Testing the harmonic approximation for a quartic potential with a 1/r⁴ core in three dimensions

A particle in three dimensions has H = −∇² + V with V = r⁴/2 + 1/(2r⁴) (ħ²/2m = 1). E₀ is its lowest energy. Let C be the estimate of E₀ from the harmonic approximation at the minimum of V. Prove or refute the claim E₀ ≥ C.

Bounds are rounded outwards (lower ones down, upper ones up), and in the proof C is rounded towards E₀. Gaps and percentages come from the rounded numbers as printed.

The ground state has no node, so work among radial states. Here ∇²ψ = ψ″ + 2ψ′/r, with weight r².

V has its least value 1 at r = 1, where its second derivative in r is 16. So C = 1 + √8 = 1 + 2√2 < 3.829.

For real W(r), integrating ‖ψ′ + Wψ‖² by parts gives H = A†A + U, with A = d/dr + W and U = V + div W − W², where div W = W′ + 2W/r (it is enough to treat ψ that vanish near r = 0). As A†A ≥ 0, E₀ ≥ inf U, and a number lies under U if the difference can be written with no negative term. With W = br + a/r, U = r⁴/2 − b²r² + 3b − 2ab + (a − a²)/r² + 1/(2r⁴), and inf U is largest near a = −1.19 and b = 1.62. For W = 8r/5 − 6/(5r),
  div W = 24/5 − 6/(5r²) and W² = 64r²/25 − 96/25 + 36/(25r²)
  U = r⁴/2 − 64r²/25 + 216/25 − 66/(25r²) + 1/(2r⁴)
  r⁴(U − 83/20) = r⁸/2 − 64r⁶/25 + 449r⁴/100 − 66r²/25 + 1/2 = (1/2)(r⁴ − 64r²/25 + 9/10)² + (783/2500)(r² − 140/261)² + 17/3480 ≥ 0
so E₀ ≥ 83/20 = 4.15. That exceeds C, so the claim is true here.

Upper bound. The mean energy of any trial state is at least E₀. Take ψ = φ = r^(11/6) e^(−r²), so that ψ′/φ = 11/(6r) − 2r. Averaging over the normalized φ², ⟨rⁿ⁺²⟩/⟨rⁿ⟩ = (3n + 20)/12, so ⟨1/r⁴⟩ = 9/7, ⟨1/r²⟩ = 6/7, ⟨r²⟩ = 5/3 and ⟨r⁴⟩ = 65/18. Then
  kinetic = ⟨4r² − 22/3 + 121/(36r²)⟩ = 20/3 − 22/3 + 121/42 = 31/14
  potential = ⟨r⁴/2 + 1/(2r⁴)⟩ = 65/36 + 9/14 = 617/252
and E₀ ≤ 31/14 + 617/252 = 1175/252 < 4.663.

So 4.150 ≤ E₀ ≤ 4.663, a gap of 14% of the zero-point energy (3.62). Numerically (uncertified) E₀ ≈ 4.6201. On the same scale the lower bound misses it by 13%, and the upper by 1.2%. C ≈ 3.8284 lies below the numerical E₀ by 22% of that scale.